Local energies for two electrons on a graph of seven sites and eleven bonds

The bonds ⟨ij⟩ are 1–2, 1–3, 2–3, 2–4, 2–5, 3–5, 3–6, 3–7, 4–5, 5–6, 5–7. An up and a down electron hop with amplitude −t, and have energy U on the same site and V on bonded sites. Enclose the lowest eigenvalue E₀ for
  (a) t = 1 on 1–3, 4–5, 3 on 2–3, 2–5, 3–5 and 2 elsewhere; U = −4; V = −1
  (b) t = 1; U = 8; V = 1

Bounds are rounded outwards (lower ones down, upper ones up). Percentages come from the rounded numbers as printed.

(a) Let ψ depend on the particles' sites, in the order named. No off-diagonal element is positive, so by Perron–Frobenius some ground state is nonnegative and has every symmetry. Up to the site permutations (6 7) and (1 4)(3 5), and exchanging the electrons, the amplitudes (with their weights) are ψ₁ on [1,1] (2), ψ₂ on [1,2] (4), ψ₃ on [1,3] (4), ψ₄ on [1,4] (2), ψ₅ on [1,5] (4), ψ₆ on [1,6] (8), ψ₇ on [2,2] (1), ψ₈ on [2,3] (4), ψ₉ on [2,6] (4), ψ₁₀ on [3,3] (2), ψ₁₁ on [3,5] (2), ψ₁₂ on [3,6] (8), ψ₁₃ on [6,6] (2), ψ₁₄ on [6,7] (2). The weight w counts the configurations that share an amplitude. H is symmetric for the squared norm Σ wψ², and ⟨H⟩ = Σ wψ(Hψ)/Σ wψ². On the amplitudes, H acts as
  (Hψ)₁ = −4ψ₁ − 4ψ₂ − 2ψ₃
  (Hψ)₂ = −2ψ₁ − ψ₂ − 3ψ₃ − 2ψ₄ − 3ψ₅ − 2ψ₇ − ψ₈
  (Hψ)₃ = −ψ₁ − 3ψ₂ − ψ₃ − 3ψ₅ − 4ψ₆ − 2ψ₈ − ψ₁₀
  (Hψ)₄ = −4ψ₂ − 2ψ₅
  (Hψ)₅ = −3ψ₂ − 3ψ₃ − ψ₄ − 4ψ₆ − 2ψ₈ − ψ₁₁
  (Hψ)₆ = −2ψ₃ − 2ψ₅ − 2ψ₉ − ψ₁₂
  (Hψ)₇ = −8ψ₂ − 4ψ₇ − 12ψ₈
  (Hψ)₈ = −ψ₂ − 2ψ₃ − 2ψ₅ − 3ψ₇ − 4ψ₈ − 4ψ₉ − 3ψ₁₀ − 3ψ₁₁
  (Hψ)₉ = −4ψ₆ − 4ψ₈ − 6ψ₁₂
  (Hψ)₁₀ = −2ψ₃ − 6ψ₈ − 4ψ₁₀ − 6ψ₁₁ − 8ψ₁₂
  (Hψ)₁₁ = −2ψ₅ − 6ψ₈ − 6ψ₁₀ − ψ₁₁ − 8ψ₁₂
  (Hψ)₁₂ = −ψ₆ − 3ψ₉ − 2ψ₁₀ − 2ψ₁₁ − 4ψ₁₂ − 2ψ₁₃ − 2ψ₁₄
  (Hψ)₁₃ = −8ψ₁₂ − 4ψ₁₃
  (Hψ)₁₄ = −8ψ₁₂
The row sums are −10, −14, −15, −6, −14, −7, −24, −22, −14, −26, −23, −16, −12, −8, so E₀ ≥ −26 (Gershgorin).

For any positive ψ, the lowest level is a weighted average of the entry-by-entry ratios Hψ/ψ, as the overlap of ψ with that nonnegative ground state shows. So the least ratio is a lower bound (Barta), while ⟨H⟩ is an upper bound. ψ = (1, 2, 2, 1, 2, 1, 5, 4, 2, 5, 4, 2, 2, 1) gives Hψ = (−16, −32, −32, −12, −29, −14, −84, −76, −32, −88, −78, −39, −24, −16), with ratios −16, −16, −16, −12, −14.5, −14, −16.8, −19, −16, −17.6, −19.5, −19.5, −12, −16. The least gives E₀ ≥ −39/2 = −19.5, and ⟨H⟩ = (−32 − 256 − 256 − 24 − 232 − 112 − 420 − 1216 − 256 − 880 − 624 − 624 − 96 − 32)/(2 + 16 + 16 + 2 + 16 + 8 + 25 + 64 + 16 + 50 + 32 + 32 + 8 + 2) = −5060/289 ≤ −17.5086.

ψ = (3, 6, 6, 2, 6, 3, 16, 15, 7, 19, 17, 8, 5, 4) gives Hψ = (−48, −99, −106, −36, −97, −46, −292, −274, −120, −344, −297, −146, −84, −64), with ratios of about −16, −16.5, −17.67, −18, −16.17, −15.33, −18.25, −18.27, −17.14, −18.11, −17.47, −18.25, −16.8, −16. The least gives E₀ ≥ −274/15 ≥ −18.2667, and ⟨H⟩ = (−288 − 2376 − 2544 − 144 − 2328 − 1104 − 4672 − 16440 − 3360 − 13072 − 10098 − 9344 − 840 − 512)/(18 + 144 + 144 + 8 + 144 + 72 + 256 + 900 + 196 + 722 + 578 + 512 + 50 + 32) ≤ −17.7759.

Hence −18.2667 ≤ E₀ ≤ −17.7759, a gap of 3.6% of the trial energy's depth below the best unsymmetrized configuration (at −4). Numerically (uncertified) E₀ ≈ −17.8123, so the lower bound has 93% of the slack.

(b) Now
  (Hψ)₁ = 8ψ₁ − 2ψ₂ − 2ψ₃
  (Hψ)₂ = −ψ₁ + ψ₂ − ψ₃ − ψ₄ − ψ₅ − ψ₇ − ψ₈
  (Hψ)₃ = −ψ₁ − ψ₂ + ψ₃ − ψ₅ − 2ψ₆ − ψ₈ − ψ₁₀
  (Hψ)₄ = −2ψ₂ − 2ψ₅
  (Hψ)₅ = −ψ₂ − ψ₃ − ψ₄ − 2ψ₆ − ψ₈ − ψ₁₁
  (Hψ)₆ = −ψ₃ − ψ₅ − ψ₉ − ψ₁₂
  (Hψ)₇ = −4ψ₂ + 8ψ₇ − 4ψ₈
  (Hψ)₈ = −ψ₂ − ψ₃ − ψ₅ − ψ₇ − 2ψ₉ − ψ₁₀ − ψ₁₁
  (Hψ)₉ = −2ψ₆ − 2ψ₈ − 2ψ₁₂
  (Hψ)₁₀ = −2ψ₃ − 2ψ₈ + 8ψ₁₀ − 2ψ₁₁ − 4ψ₁₂
  (Hψ)₁₁ = −2ψ₅ − 2ψ₈ − 2ψ₁₀ + ψ₁₁ − 4ψ₁₂
  (Hψ)₁₂ = −ψ₆ − ψ₉ − ψ₁₀ − ψ₁₁ − ψ₁₃ − ψ₁₄
  (Hψ)₁₃ = −4ψ₁₂ + 8ψ₁₃
  (Hψ)₁₄ = −4ψ₁₂
The row sums are 4, −5, −6, −4, −7, −4, 0, −8, −6, −2, −9, −6, 4, −4, so E₀ ≥ −9.

ψ = (1, 3, 3, 3, 4, 3, 3, 5, 4, 3, 5, 3, 1, 2) gives Hψ = (−4, −16, −19, −14, −25, −14, −8, −29, −22, −14, −31, −18, −4, −12), with ratios of about −4, −5.33, −6.33, −4.67, −6.25, −4.67, −2.67, −5.8, −5.5, −4.67, −6.2, −6, −4, −6. The least gives E₀ ≥ −19/3 ≥ −6.3334, and ⟨H⟩ = (−8 − 192 − 228 − 84 − 400 − 336 − 24 − 580 − 352 − 84 − 310 − 432 − 8 − 48)/(2 + 36 + 36 + 18 + 64 + 72 + 9 + 100 + 64 + 18 + 50 + 72 + 2 + 8) = −3086/551 ≤ −5.6007.

ψ = (3, 9, 10, 8, 14, 8, 8, 16, 12, 10, 18, 10, 3, 7) gives Hψ = (−14, −50, −58, −46, −77, −46, −36, −93, −68, −48, −102, −58, −16, −40), with ratios of about −4.67, −5.56, −5.8, −5.75, −5.5, −5.75, −4.5, −5.81, −5.67, −4.8, −5.67, −5.8, −5.33, −5.71. The least gives E₀ ≥ −93/16 = −5.8125, and ⟨H⟩ = (−84 − 1800 − 2320 − 736 − 4312 − 2944 − 288 − 5952 − 3264 − 960 − 3672 − 4640 − 96 − 560)/(18 + 324 + 400 + 128 + 784 + 512 + 64 + 1024 + 576 + 200 + 648 + 800 + 18 + 98) ≤ −5.6539.

Hence −5.8125 ≤ E₀ ≤ −5.6539, a gap of 2.8% of the trial energy's depth below the best unsymmetrized configuration (at 0). Numerically E₀ ≈ −5.6589, so the lower bound has 97% of the slack.